The best order of 5 unequal line charges in a linear harmonic trap

5 classical particles move on the x axis: 1 of kind A (charge q = 2, trap energy x²), 2 of kind B (charge q = 3, trap energy 1.5x²) and 2 of kind C (charge q = 9, trap energy 4.5x²). A pair at distance r adds −qq′ ln r. Find the order in the ground state, and enclose its energy E₀.

Bounds, including the cost of other orders, are rounded outwards (lower ones down, upper ones up), and the closest rival's energy down and its slack up. Percentages come from the printed bounds.

Clusters first. Write each trap energy as kx²/2. The k total 26, so Lagrange's identity bounds the trap energy below by Σ_pairs kk′r²/52, and each pair can be minimized alone.
pair | number | energy | best r | minimum
AB | 2 | (3/26)r² − 6 ln r | 5.099 | −6.7743
AC | 2 | (9/26)r² − 18 ln r | 5.099 | −20.3229
BB | 1 | (9/52)r² − 9 ln r | 5.099 | −10.1614
BC | 4 | (27/52)r² − 27 ln r | 5.099 | −30.4843
CC | 1 | (81/52)r² − 81 ln r | 5.099 | −91.4529
So E₀ ≥ −277.75. The sum of a triple's three such pair energies has the minimum (certified as below) ABB −21.411 (×1), ACB −54.068 (×4), ACC −123.971 (×1), BCB −66.133 (×2), BCC −140.770 (×2). Each pair lies in 3 triples, and dividing the total by 3 gives E₀ ≥ −258.49. The 5 clusters of 4, divided by 3, give −244.08.

In a fixed order each pair energy is convex in x′ − x, so it lies above its tangent at trial positions, a constant force qq′/r. The particles then decouple. With G the net force on one from the others, minimizing kx²/2 − Gx gives E ≥ E_trial − Σ (kx − G)²/(2k) for that whole order. Take ABCCB at −5.52, −3.96, −1.36, 2.21, 5.07. For each later particle, a row gives the distance, the pair energy and the force on that particle.
A₁ | 1.56, −2.66811, 3.846 | 4.16, −25.65927, 4.327 | 7.73, −36.81196, 2.329 | 10.59, −14.15946, 0.567
B₂ | 2.6, −25.79881, 10.385 | 6.17, −49.13187, 4.376 | 9.03, −19.80497, 0.997
C₃ | 3.57, −103.07781, 22.689 | 6.43, −50.24631, 4.199
C₄ | 2.86, −28.37218, 9.441
particle | G | kx | slack
A₁ | −11.069 | −11.04 | 0.00021
B₂ | −11.912 | −11.88 | 0.00017
C₃ | −12.176 | −12.24 | 0.00023
C₄ | 19.953 | 19.89 | 0.00022
B₅ | 15.204 | 15.21 | 6.0×10⁻⁶
The rows' pair energies sum to −79.2988 − 94.73565 − 153.32412 − 28.37218, and the trap adds 122.85180. The minimum for ABCCB is therefore in [−232.8798, −232.8789].

trial for ABCCB | lower | upper | gap/(Σ_pairs qq′)
equal spacing 2.6 from −5.9, matched to the equilibrium | −253 | −222 | 13%
equilibrium rounded to 0.1 | −232.927 | −232.850 | 0.031%
equilibrium rounded to 0.01 | −232.87978 | −232.87896 | 0.00033%
equilibrium rounded to 0.001 | −232.879335 | −232.879322 | 5.3×10⁻⁶%
Here Σ_pairs qq′ = 246. Measured from the final upper bound, the cluster bounds leave 18%, 10% and 4.6%.

The closest rival, BACCB, taken at −5.19, −3.7, −1.35, 2.22, 5.07, has the unbalanced forces −0.009, 0.043, −0.054, −0.08, 0.031, so it can't go below its energy less its slack, −232.698 − 0.002 = −232.7. Certifying all 16 orders (up to reflection) at their equilibria, in interval arithmetic, took 0.02 s.
rank | order | spacings | E, at least
1 | ABCCB | 1.56, 2.61, 3.57, 2.86 | −232.879327
2 | BACCB | 1.49, 2.34, 3.57, 2.86 | −232.699
3 | ACCBB | 2.72, 3.59, 2.54, 1.72 | −232.561
4 | BCACB | 2.84, 2.25, 2.25, 2.84 | −232.155
5 | ACBCB | 2.70, 2.48, 2.46, 2.84 | −231.920
6 | ABCBC | 1.56, 2.59, 2.44, 2.55 | −230.79
7 | ABBCC | 1.51, 1.53, 2.44, 3.67 | −230.78
8 | BBCAC | 1.71, 2.53, 2.23, 2.33 | −230.72
9 | BACBC | 1.49, 2.33, 2.44, 2.55 | −230.61
10 | BABCC | 1.43, 1.30, 2.43, 3.66 | −230.55
11 | BBACC | 1.66, 1.29, 2.19, 3.66 | −230.52
12 | BCBAC | 2.83, 2.40, 1.24, 2.25 | −229.74
13 | BCABC | 2.83, 2.17, 1.23, 2.49 | −229.73
14 | ACBBC | 2.69, 2.41, 1.42, 2.48 | −229.49
15 | CABBC | 2.23, 1.20, 1.38, 2.46 | −227.21
16 | CBABC | 2.46, 1.18, 1.18, 2.46 | −227.14
The first equilibrium's energy is at most −232.879326. So −232.879327 ≤ E₀ ≤ −232.879326, and the ground state is ABCCB. Any inequivalent order costs at least 0.18 more, about 0.073% of Σ_pairs qq′.